Delsarte–Yudin bounds for 58 axes on ℝP² with the exponential repulsion exp(−6r)

N = 58 undirected axes in ℝ³ act as classical particles. Two at an angle θ have the distance r = sin θ. The energy E sums exp(−6r) over all 1653 pairs, and E₀ is its minimum.

Bounds are rounded outwards (lower ones down, upper ones up). Gaps come from the printed bounds, and shares of the gap are rounded so that they add up.

Write exp(−6r) as f(t), with t = cos²θ. The zonal polynomials of ℝP² are P₁ = (3t − 1)/2, P₂ = (35t² − 30t + 3)/8, P₃ = (231t³ − 315t² + 105t − 5)/16, P₄ = (6435t⁴ − 12012t³ + 6930t² − 1260t + 35)/128, P₅ = (46189t⁵ − 109395t⁴ + 90090t³ − 30030t² + 3465t − 63)/256, P₆ = (676039t⁶ − 1939938t⁵ + 2078505t⁴ − 1021020t³ + 225225t² − 18018t + 231)/1024, … By the addition theorem, each structure factor S_k = 1 + (1/29) Σ_pairs P_k(t) is a sum of squares. For h = Σ c_k P_k,
E = 1682 c₀ − 29 h(1) + Σ_pairs (f − h) + 29 Σ_(k≥1) c_k S_k,
so E₀ ≥ 1682 c₀ − 29 h(1) if h ≤ f and c₁, c₂, … ≥ 0.

Where should h touch f? The uniform moments are ⟨t^j⟩ = 1/3, 1/5, 1/7, 1/9, 1/11, 1/13, 1/15, 1/17, 1/19, … If S₁ to S_m vanished, a particle's 57 partners would have Σ t^j = 58⟨t^j⟩ − 1 = 55/3, 53/5, 51/7, 49/9, 47/11, 45/13, 43/15, 41/17, 39/19, … up to j = m. Rule m, the Gauss or Radau quadrature for these sums, puts w partners at each root t of a polynomial. As f's derivatives are nonnegative, its Hermite interpolant there is an h ≤ f. Each has c_k ≥ 0, and proves E₀ ≥ 29 Σ w f. The last column is the rule's own 1 + Σ w P_(m+1)(t), which no real configuration can make negative. All entries are calculated from the unrounded t and w.
m | polynomial | t (w) | f(t) | lower bound | S_(m+1)
1 | 171t − 55 | 0.322 (57) | 0.007142 | 11.8 | −21
2 | t(275t − 159) | 0 (25.29), 0.578 (31.71) | 0.002479, 0.02031 | 20.4 | −17
3 | 455t² − 375t + 36 | 0.111 (37.06), 0.713 (19.94) | 0.003491, 0.04024 | 27.02 | −14
4 | t(756t² − 805t + 165) | 0 (16.12), 0.277 (27.15), 0.788 (13.72) | 0.002479, 0.006087, 0.06303 | 31.03 | −12
5 | 9933t³ − 12915t² + 4095t − 185 | 0.054 (26.43), 0.415 (20.43), 0.831 (10.14) | 0.002921, 0.01016, 0.08498 | 33.24 | −9.9
6 | t(15873t³ − 24255t² + 10395t − 1085) | 0 (11.73), 0.154 (21.45), 0.517 (15.84), 0.857 (7.98) | 0.002479, 0.004016, 0.01544, 0.1034 | 34.350 | −7.8
7 | 96525t⁴ − 168168t³ + 90090t² − 15120t + 385 | 0.031 (20.13), 0.253 (17.49), 0.587 (12.67), 0.871 (6.71) | 0.002721, 0.005603, 0.02112, 0.1163 | 34.840 | −5.4
8 | t(133705t⁴ − 257400t³ + 162162t² − 36960t + 2205) | 0 (8.89), 0.091 (16.92), 0.329 (14.43), 0.627 (10.66), 0.878 (6.11) | 0.002479, 0.003278, 0.007348, 0.02559, 0.1230 | 35.0049 | −1.6
9 | 600457t⁵ − 1203345t⁴ + 810810t³ − 210210t² + 17325t − 189 | 0.013 (13.36), 0.125 (14.31), 0.352 (13.16), 0.635 (10.17), 0.879 (6.01) | 0.002576, 0.003652, 0.007999, 0.02664, 0.1240 | 35.0234 | 6.9
At m = 10, the rule has a root outside (0, 1). Rule 9 has S₁₁ = 5.7, S₁₂ = −7.2, S₁₃ = 3.6, S₁₄ = −1.5, S₁₅ = 1.6.

For an explicit h of degree 5, round the nodes to 0.05, 0.05, 0.4, 0.4, 0.85, 0.85 (doubled where h is tangent). Calculated unrounded and shown to 5 decimals, f's divided differences are
order 0: 0.00289, 0.00289, 0.00958, 0.00958, 0.0979, 0.0979
order 1: 0.00888, 0.01914, 0.03712, 0.19626, 0.75834
order 2: 0.02931, 0.05137, 0.35364, 1.24908
order 3: 0.06303, 0.37783, 1.98986
order 4: 0.39351, 2.01503
order 5: 2.0269
h = 0.00289 + 0.00888(t − 0.05) + 0.02931(t − 0.05)² + 0.06303(t − 0.05)²(t − 0.4) + 0.39351(t − 0.05)²(t − 0.4)² + 2.0269(t − 0.05)²(t − 0.4)²(t − 0.85)
= 0.00192 + 0.03337t − 0.36105t² + 1.75097t³ − 3.15356t⁴ + 2.0269t⁵
= 0.02484 + 0.08426 P₁ + 0.08505 P₂ + 0.06039 P₃ + 0.03276 P₄ + 0.01123 P₅.
Here f − h = (t − 0.05)²(t − 0.4)²(t − 0.85)² f⁽⁶⁾(ξ)/720 ≥ 0, h(1) = 0.2985 and E₀ ≥ 33.1.

Rule 9 violates S₁₂ ≥ 0. Linear programs go further, with h ≤ f proved in interval arithmetic.
degree | k > 9 held at S_k ≈ 0 | nearest shells t (w) with w ≥ 0.01, uncertified | lower bound | next S_k ≤ −0.002 (k ≤ 28) | seconds
12 | 12 | 0.366 (11.85), 0.637 (9.98), 0.879 (5.99) | 35.0260 | S₁₃ = −5.3 | 0.1
13 | 12, 13 | 0.417 (6.47), 0.641 (9.55), 0.879 (5.96) | 35.0292 | S₁₄ = −4.1 | 0.08
14 | 12, 13, 14 | 0.506 (3.7), 0.649 (8.52), 0.88 (5.93) | 35.0321 | S₁₅ = −2.8 | 0.09
15 | 11, 12, 13, 14, 15 | 0.562 (4.64), 0.661 (6.72), 0.88 (5.9) | 35.0343 | S₁₆ = −1.2 | 0.1
28 | 11, 12, 13, 14, 15, 16, 19, 22, 23, 24, 25, 28 | 0.582 (5.56), 0.669 (5.47), 0.88 (5.89) | 35.0356 | – | 0.2

The best of 1000 numerical descents has, numerically, the point group C2h, 33 kinds of site and the Delaunay coordinations 5 (×6), 6 (×52), with t from 0 to 0.899. Its verified energy gives 35.0356 ≤ E₀ ≤ 35.0941. Random positions average 51.14, so the correlation energy (the amount that the upper bound saves) is 16.05. Relative to the correlation energy, the gap is 145% at degree 1, 92% at 2, 50% at 3, 25% at 4, 12% at 5, 4.6% at 6, 1.6% at 7, 0.56% at 8, 0.44% at 9, 0.42% at 12, 0.40% at 13, 0.39% at 14, 0.37% at 15 and 0.36% at 28.

Of the remaining gap of 0.0585, Σ (f − h) supplies 44.2% (all shares are uncertified, and from unrounded values). Here the trial's pairs are assigned to the relaxed optimum's nearest shell in t, for the first 7 of 11:
r | partners, relaxed | partners, trial | share of gap
0.347 | 5.89 | 5.9 | 40.6%
0.575 | 5.47 | 5.62 | 3.3%
0.646 | 5.56 | 5.45 | 0.3%
0.773 | 0.93 | 2.52 | under 0.1%
0.809 | 9.56 | 7.52 | under 0.1%
0.866 | 4.32 | 4.41 | under 0.1%
0.933 | 3.92 | 4.72 | under 0.1%
The S_k supply 55.8%, with 19.7% from those that the next table leaves out. Forbidding P_k at degree 28 adds the last column to the relative gap. A 0 means zero within the solvers' tolerance.
k | c_k | relaxed S_k | trial S_k | share of gap | loss
1 | 0.0945 | 0 | 9.6×10⁻⁶ | 0.1% | 185%
2 | 0.0982 | 0 | 0.00013 | 0.6% | 130%
7 | 0.00542 | 0 | 0.034 | 9.1% | 3.5%
8 | 0.00136 | 0 | 0.12 | 8.0% | 1.0%
9 | 0 | 0.060 | 0.82 | 0% | 0
10 | 0 | 8.4 | 6.5 | 0% | 0
11 | 0.000384 | 0 | 0.65 | 12.4% | 0.0072%
12 | 0.000621 | 0 | 0.19 | 5.9% | 0.037%

No slack term can exceed the gap, so a ground state has every r ≥ 0.17 (by interval bounds on the last f − h; the trial's least is 0.317) and S₁ ≤ 0.0585/(29c₁) ≤ 0.022.